Certified correlations of the spin-1 Heisenberg bond-alternating chain

Each cell n ∈ ℤ has spins aₙ and bₙ of length 1 (ħ = 1), and

H = Σₙ [aₙ·bₙ + 0.5 bₙ·aₙ₊₁].

Bound the mean of O = (aₙ·bₙ)², averaged over n, in every ground state, and then other correlations.

Bounds are rounded outwards (lower ones down, upper ones up). Widths come from the printed bounds.

The spectrum of O runs from 1 to 4. A matrix-product state of bond dimension χ = 48 has energy at most U = −2.1889 per cell. A ground state of H is a trial state for H + tΣₙO, so if that operator's energy is at least L(t), then t⟨O⟩ ≥ L(t) − U.

For t = 0.25, that operator is the sum of the translates of

K = a₁·b₁ + 0.5 b₁·a₂ + 0.25 (a₁·b₁)².

For total spin 1, with a₁ + b₁ of length 0, 1 or 2, the matrix is [[−1, √3/3, 0], [√3/3, −1, √15/12], [0, √15/12, 1/2]]. The sectors of K begin at −1.25 for total spin 0, −1.603 for 1, (1 − 2√3)/4 ≈ −0.616 for 2 and 1.75 for 3. The lowest is a root of 16λ³ + 24λ² − 7λ − 7. So ⟨O⟩ ≥ (−1.603 + 2.1889)/0.25 ≥ 2.343.

For t = −1, take

K = a₁·b₁ + 0.5 b₁·a₂ − (a₁·b₁)².

For total spin 1, with a₁ + b₁ of length 0, 1 or 2, the matrix is [[−6, √3/3, 0], [√3/3, −9/4, √15/12], [0, √15/12, −3/4]]. The sectors of K begin at −2.5 for total spin 0, −6.0873 for 1, −(2 + √3)/2 ≈ −1.866 for 2 and 0.5 for 3. The lowest is a root of 4λ³ + 36λ² + 77λ + 37. So ⟨O⟩ ≤ (−6.088 + 2.1889)/(−1) ≤ 3.900.

Averaged over translations, any state's density matrix on the consecutive sites a₁, b₁, a₂, b₂, a₃, b₃, a₄ (written a₁…a₄) has equal marginals on its first and last five spins. Minimizing the energy over all such matrices, at round values of t picked with hindsight from the optimization below, gives:

t | L(t) | ⟨O⟩
−0.5 | −4.073 | ≤ 3.769
−0.2 | −2.9209 | ≤ 3.660
−0.1 | −2.5556 | ≤ 3.667
0.05 | −2.0566 | ≥ 2.646
0.1 | −1.9106 | ≥ 2.783
0.2 | −1.6516 | ≥ 2.686

With t optimized for each side, and shown rounded, the interval closes as follows. Each row rests on separate certificates, which are not printed. Widths are fractions of the operator's spectral range.

best cluster tried of each length, by L(0) | L(0) | best t (lower, upper) | ⟨O⟩ | width | time
a₁b₁a₂ | −2.323 | 0.268, −0.72 | 2.347 to 3.893 | 52% | 0.3 s
a₁…b₂ | −2.323 | 0.268, −0.72 | 2.347 to 3.893 | 52% | 0.09 s
a₁…a₃ | −2.240 | 0.1585, −0.2519 | 2.620 to 3.742 | 37% | 0.2 s
a₁…b₃ | −2.240 | 0.1585, −0.2519 | 2.620 to 3.742 | 37% | 0.3 s
a₁…a₄ | −2.214 | 0.104, −0.1444 | 2.783 to 3.648 | 29% | 2 s

Without any U, a₁…a₄ allows 1 to 4; with U = −1.49999 (χ = 1), 1.154 to 4; with U = −2.061 (χ = 2), 2.113 to 3.981; with U = −2.1806 (χ = 4), 2.709 to 3.700; with U = −2.1855 (χ = 8), 2.752 to 3.671.

The same method bounds other means. The last two columns, from the density matrix that gives L(0) and from the trial state, are uncertified.

operator | spectral range | proved on a₁…a₄ | width | at L(0) | trial state
aₙ·bₙ | 3 | −1.881 to −1.576 | 10% | −1.742 | −1.784
bₙ·aₙ₊₁ | 3 | −1.226 to −0.616 | 20% | −0.943 | −0.810
(aₙ·bₙ)² | 3 | 2.783 to 3.648 | 29% | 3.249 | 3.371
(bₙ·aₙ₊₁)² | 3 | 1.653 to 2.226 | 19% | 1.924 | 1.830
aₙ·aₙ₊₁ | 3 | 0.508 to 0.846 | 11% | 0.703 | 0.634
aₙ·bₙ₊₁ | 3 | −0.907 to −0.463 | 15% | −0.690 | −0.641
bₙ·aₙ₊₂ | 3 | −0.856 to −0.238 | 21% | −0.575 | −0.353
aₙ·aₙ₊₂ | 3 | 0.237 to 0.763 | 18% | 0.544 | 0.349
aₙ·bₙ₊₂ | 3 | −0.856 to −0.230 | 21% | −0.575 | −0.366

These averages over n have consequences. The spins aₙ and bₙ are entangled for at least some n, as −1.576 < −1, the limit for separable states.